Three Coulomb attractions of strengths 3, 1 and 6 between masses 2, 3 and ∞

In the 3D continuum (ħ = 1), three particles with masses 2, 3 and ∞ have
H = p₁²/4 + p₂²/6 − 3/r₁₂ − 1/r₁₃ − 6/r₂₃.
E is the bottom of the spectrum, with particle 3 fixed.

Final and intermediate bounds are rounded outwards (lower ones down, upper ones up), with their coefficients rounded in the safe direction and the minima after the result to the nearest. Gaps come from the printed bounds.

1. Pairs. If the momentum k is conjugate to a separation r, then ak² − g/r is a hydrogen atom, so at least −g²/(4a). A sum of such terms is at least the sum of their minima. If each particle splits its kinetic energy equally among its pairs, they get a = 5/24, 1/8, 1/12, and E ≥ −(9/(5/24) + 1/(1/8) + 36/(1/12))/4 = −120.8.

2. Better shares. Each of these momenta is conjugate to its pair's separation, and is squared using p₃ as a name for −p₁ − p₂:
k₁₂ = 0.9p₁ − p₂/10, k₁₂² = 0.9p₁² + p₂²/10 − 0.09p₃²
k₁₃ = p₁, k₁₃² = p₁²
k₂₃ = 7p₂/8 − p₃/8, k₂₃² = −7p₁²/64 + 7p₂²/8 + p₃²/8
The kinetic energy is at least 50k₁₂²/219 + k₁₃²/16 + 12k₂₃²/73, term by term:
p₁²: 0.9·(50/219) + 1/16 − (7/64)(12/73) = 1/4
p₂²: 0.1·(50/219) + (7/8)(12/73) = 1/6
p₃²: −0.09·(50/219) + (1/8)(12/73) = 0
So E ≥ −(9/(50/219) + 1/(1/16) + 36/(12/73))/4 ≥ −68.61.

3. Local energy. The positive ψ = exp(−3.6r₁₂ − 2r₁₃ − 18r₂₃) cancels every 1/r, and by Barta's inequality E is at least the least value of
Hψ/ψ = −5.4 − 1 − 54 − 3.6·cos θ₁ − 21.6·cos θ₂,
where θᵢ is the triangle's angle at i. The cosine terms are largest on a line with particle 3 in the middle, where they give 21.6 + 3.6 = 25.2. So E ≥ −85.6.

4. A trial state. Any state's mean energy bounds E from above. Put r₁₂ = x + y, r₁₃ = x + z, r₂₃ = y + z, with volume r₁₂r₁₃r₂₃ dx dy dz. For the weight exp(−αx − βy − γz), let Π = αβγ. In units of 1/Π³, the overlap (the integral of 1) is 2(α + β + γ)(αβ + αγ + βγ) − 4Π, and the integral of 1/r₁₂ is 2α²β² + (α + β + γ)Π. By parts, ψ = e^(−F) has ⟨p²⟩ = ⟨∇²F⟩/2. Take ψ = exp(−r₁₂/2 − 3r₁₃/2 − 5r₂₃).
ψ² has (α, β, γ) = (4, 11, 13), Π = 572 and overlap 2·28·239 − 4·572 = 11096. 1/r₁₂ gives 2·44² + 16016 = 19888, 1/r₁₃ gives 2·52² + 16016 = 21424 and 1/r₂₃ gives 2·143² + 16016 = 56914.
Then p₁² gives (1/2)·19888 + (3/2)·21424 = 42080 and p₂² gives (1/2)·19888 + 5·56914 = 294514. The kinetic energy is (1/4)·42080 + (1/6)·294514 = 178817/3 and the net attraction is 3·19888 + 21424 + 6·56914 = 422572.
Multiplying the exponents by λ gives ⟨H⟩ ≤ 5.3719λ² − 38.083λ. At λ ≈ 3.545, E ≤ −38.083²/(4·5.3719) ≤ −67.49.

Result: −68.61 ≤ E ≤ −67.49. Relative to the trial state's total binding, 67.49, the gaps are 79.0% (equal shares), 1.7% (tuned shares) and 26.8% (local energy). A large basis gives −67.76 (uncertified), 0.85 above the lower bound and 0.27 below the upper.

Since ⟨k²⟩ ≥ ⟨1/r⟩², step 2 also shows that the true ground state has Σ a(⟨1/r⟩ − g/(2a))² ≤ 68.61 − 67.49 = 1.12. Hence
⟨1/r₁₂⟩ lies within √(1.12/(50/219)) of 3/(2·(50/219)), so between 4.35 and 8.79; the trial state has 6.35.
⟨1/r₁₃⟩ lies within √(1.12/(1/16)) of 1/(2·(1/16)), so between 3.76 and 12.24; the trial state has 6.84.
⟨1/r₂₃⟩ lies within √(1.12/(12/73)) of 6/(2·(12/73)), so between 15.6 and 20.9; the trial state has 18.2.

Second case. Three particles with masses 2, 3 and ∞ have
H = p₁²/4 + p₂²/6 − 3/r₁₂ − 2/r₁₃ − 3/r₂₃.

1. Pairs. If each particle splits its kinetic energy equally among its pairs, they get a = 5/24, 1/8, 1/12, and E ≥ −(9/(5/24) + 4/(1/8) + 9/(1/12))/4 = −45.8.

2. Better shares. Each of these momenta is conjugate to its pair's separation, and is squared using p₃ as a name for −p₁ − p₂:
k₁₂ = 0.7p₁ − 0.3p₂, k₁₂² = 0.7p₁² + 0.3p₂² − 0.21p₃²
k₁₃ = 0.9p₁ − p₃/10, k₁₃² = 0.9p₁² − 0.09p₂² + p₃²/10
k₂₃ = 3p₂/4 − p₃/4, k₂₃² = −3p₁²/16 + 3p₂²/4 + p₃²/4
The kinetic energy is at least 0.232k₁₂² + 0.127k₁₃² + 0.144k₂₃², term by term:
p₁²: 0.7·0.232 + 0.9·0.127 − (3/16)·0.144 ≤ 1/4
p₂²: 0.3·0.232 − 0.09·0.127 + (3/4)·0.144 ≤ 1/6
p₃²: −0.21·0.232 + 0.1·0.127 + (1/4)·0.144 ≤ 0
So E ≥ −(9/0.232 + 4/0.127 + 9/0.144)/4 ≥ −33.20.

3. Local energy. The positive ψ = exp(−3.6r₁₂ − 4r₁₃ − 9r₂₃) cancels every 1/r, and by Barta's inequality E is at least the least value of
Hψ/ψ = −5.4 − 4 − 27/2 − 7.2·cos θ₁ − 10.8·cos θ₂,
where θᵢ is the triangle's angle at i. The cosine terms are largest on a line with particle 3 in the middle, where they give 10.8 + 7.2 = 18. So E ≥ −40.9.

4. A trial state. Take ψ = exp(−r₁₂ − 2r₁₃ − 7r₂₃/2).
ψ² has (α, β, γ) = (6, 9, 11), Π = 594 and overlap 2·26·219 − 4·594 = 9012. 1/r₁₂ gives 2·54² + 15444 = 21276, 1/r₁₃ gives 2·66² + 15444 = 24156 and 1/r₂₃ gives 2·99² + 15444 = 35046.
Then p₁² gives 21276 + 2·24156 = 69588 and p₂² gives 21276 + (7/2)·35046 = 143937. The kinetic energy is (1/4)·69588 + (1/6)·143937 = 82773/2 and the net attraction is 3·21276 + 2·24156 + 3·35046 = 217278.
Multiplying the exponents by λ gives ⟨H⟩ ≤ 4.5924λ² − 24.109λ. At λ ≈ 2.625, E ≤ −24.109²/(4·4.5924) ≤ −31.64.

Result: −33.20 ≤ E ≤ −31.64. Relative to the trial state's total binding, 31.64, the gaps are 44.8% (equal shares), 4.9% (tuned shares) and 29.3% (local energy). A large basis gives −31.85 (uncertified).

In the trial state at λ = 2.625, ⟨p₁²⟩ ≈ 53.207, ⟨p₂²⟩ ≈ 110.06 and ⟨p₃²⟩ ≈ 130.73. The pair terms of step 2 then average:
12: 0.232·42.810 − 3·6.1972 ≈ −8.66, against the minimum −9.70
13: 0.127·51.054 − 2·7.0361 ≈ −7.59, against the minimum −7.87
23: 0.144·105.25 − 3·10.208 ≈ −15.47, against the minimum −15.62

Third case. Three particles with masses 2, 3 and ∞ have
H = p₁²/4 + p₂²/6 − 3/r₁₂ − 3/r₁₃ − 2/r₂₃.

1. Pairs. If each particle splits its kinetic energy equally among its pairs, they get a = 5/24, 1/8, 1/12, and E ≥ −(9/(5/24) + 9/(1/8) + 4/(1/12))/4 = −40.8.

2. Better shares. Each of these momenta is conjugate to its pair's separation, and is squared using p₃ as a name for −p₁ − p₂:
k₁₂ = 0.54p₁ − 0.46p₂, k₁₂² = 0.54p₁² + 0.46p₂² − 0.2484p₃²
k₁₃ = 0.8p₁ − p₃/5, k₁₃² = 0.8p₁² − 0.16p₂² + p₃²/5
k₂₃ = 0.8p₂ − p₃/5, k₂₃² = −0.16p₁² + 0.8p₂² + p₃²/5
The kinetic energy is at least 0.232k₁₂² + 0.177k₁₃² + 0.11k₂₃², term by term:
p₁²: 0.54·0.232 + 0.8·0.177 − 0.16·0.11 ≤ 1/4
p₂²: 0.46·0.232 − 0.16·0.177 + 0.8·0.11 ≤ 1/6
p₃²: −0.2484·0.232 + 0.2·0.177 + 0.2·0.11 ≤ 0
So E ≥ −(9/0.232 + 9/0.177 + 4/0.11)/4 ≥ −31.51.

3. Local energy. The positive ψ = exp(−3.6r₁₂ − 6r₁₃ − 6r₂₃) cancels every 1/r, and by Barta's inequality E is at least the least value of
Hψ/ψ = −5.4 − 9 − 6 − 10.8·cos θ₁ − 7.2·cos θ₂,
where θᵢ is the triangle's angle at i. The cosine terms are largest on a line with particle 3 in the middle, where they give 10.8 + 7.2 = 18. So E ≥ −38.4.

4. A trial state. Take ψ = exp(−3r₁₂/2 − 7r₁₃/2 − 4r₂₃).
ψ² has (α, β, γ) = (10, 11, 15), Π = 1650 and overlap 2·36·425 − 4·1650 = 24000. 1/r₁₂ gives 2·110² + 59400 = 83600, 1/r₁₃ gives 2·150² + 59400 = 104400 and 1/r₂₃ gives 2·165² + 59400 = 113850.
Then p₁² gives (3/2)·83600 + (7/2)·104400 = 490800 and p₂² gives (3/2)·83600 + 4·113850 = 580800. The kinetic energy is (1/4)·490800 + (1/6)·580800 = 219500 and the net attraction is 3·83600 + 3·104400 + 2·113850 = 791700.
Multiplying the exponents by λ gives ⟨H⟩ ≤ 9.1459λ² − 32.987λ. At λ ≈ 1.803, E ≤ −32.987²/(4·9.1459) ≤ −29.74.

Result: −31.51 ≤ E ≤ −29.74. Relative to the trial state's total binding, 29.74, the gaps are 37.2% (equal shares), 6.0% (tuned shares) and 29.1% (local energy). A large basis gives −29.95 (uncertified).

In the trial state at λ = 1.803, ⟨p₁²⟩ ≈ 66.479, ⟨p₂²⟩ ≈ 78.670 and ⟨p₃²⟩ ≈ 111.18. The pair terms of step 2 then average:
12: 0.232·44.470 − 3·6.2805 ≈ −8.52, against the minimum −9.70
13: 0.177·62.832 − 3·7.8431 ≈ −12.41, against the minimum −12.71
23: 0.11·74.535 − 2·8.5530 ≈ −8.91, against the minimum −9.09